Temple and Schur bounds for Cr₂Fe₂ as a cubane

Sites 1, 2 are Cr³⁺ (s = 3/2); sites 3, 4 are Fe³⁺ (s = 5/2). H = Σ J Sᵢ·Sⱼ over 6 bonds (model values, cm⁻¹):
J = 30 on 3–4
J = 14 on 1–4
J = 12 on 1–3, 2–3, 2–4
J = 11 on 1–2
Bound E(S), the lowest energy of total spin S, and find the ground state's spin.

Bounds are rounded outwards (lower ones down, upper ones up), and the squared elements w and the terms of Schur's sum are rounded up. Errors and differences come from the printed numbers.

With S(…) summing spins, H is H₀ = 11 S₁·S₂ + 30 S₃·S₄ + 12 S(1,2)·S(3,4) plus V = 2 S₁·S₄. If S(1,2) and S(3,4) have spins a and b, H₀ has Kambe's levels ε = −0.5 a(a+1) + 9 b(b+1) + 6 S(S+1) − 303.75. Also 2 S₁·S₄ ≥ −2×(3/2)×(5/2 + 1) = −10.5.

By Weyl, a sector's nth level is at least its nth ε − 10.5; ρ is this bound for n = 2. Its first Kambe state has ⟨H⟩ = η ≥ E, where each bond of V adds J × projection factors × the dot product of the groups it joins. V's squared elements w to other states follow from 6j symbols, and only nonzero ones are listed. Temple gives E ≥ η − Σw/(ρ − η) if η < ρ. The Schur complement gives E ≥ L if L < ρ and Σ w/(ε − 10.5 − L) ≤ η − L.

S = 0, 4 multiplets: (a, b) = (0, 0) at ε = −303.75, (1, 1) at −286.75, (2, 2) at −252.75, (3, 3) at −201.75.
  η = −303.75 + 0 = −303.75, and ρ = −297.25.
  To (1, 1) at −286.75: w = 2²×175/16 = 43.75
  Temple: E ≥ −303.75 − 43.75/6.5 ≥ −310.49.
  Schur: L = −307.87 works, as 43.75/10.62 ≤ 4.12 ≤ 4.12.

S = 1, 10 multiplets: (a, b) = (1, 0) at ε = −292.75, (2, 1) at −276.75, (1, 1) at −274.75, (0, 1) at −273.75, …
  η = −292.75 + 0 = −292.75, and ρ = −287.25.
  To (2, 1) at −276.75: w = 2²×35/6 < 23.34
  To (1, 1) at −274.75: w = 2²×35/24 < 5.834
  To (0, 1) at −273.75: w = 2²×175/48 < 14.59
  Temple: E ≥ −292.75 − 43.764/5.5 ≥ −300.71.
  Schur: L = −296.85 works, as 23.34/9.6 + 5.834/11.6 + 14.59/12.6 ≤ 2.432 + 0.503 + 1.158 = 4.093 ≤ 4.1.

Diagonalization certifies −306.18990 ≤ E(0) ≤ −306.18989. Errors from that upper end, relative to η − E ≈ −303.75 + 306.18989 = 2.43989, with Schur and Ritz keeping the lowest Kambe states exactly:
  Weyl: ≥ −314.25 (330%)
  Temple: ≥ −310.49 (176%)
  1 state: ≥ −307.87 (69%), ≤ −303.75 (100%)
  2 states: ≥ −306.201 (0.46%), ≤ −306.130 (2.5%)
  3 states: ≥ −306.18991 (<0.01%), ≤ −306.18974 (<0.01%)
Second-order perturbation theory, −303.75 − 43.75/17 ≈ −306.32, is too low by 5.3% of η − E.

For other spins Weyl gives E(2) ≥ −281.25 from (2, 0), E(3) ≥ −248.25 from (3, 0), E(4) ≥ −182.25 from (3, 1), and no less for the rest. So S = 0 is lowest, by between −296.85 + 306.18989 = 9.33989 and −292.75 + 306.1899 = 13.4399 cm⁻¹.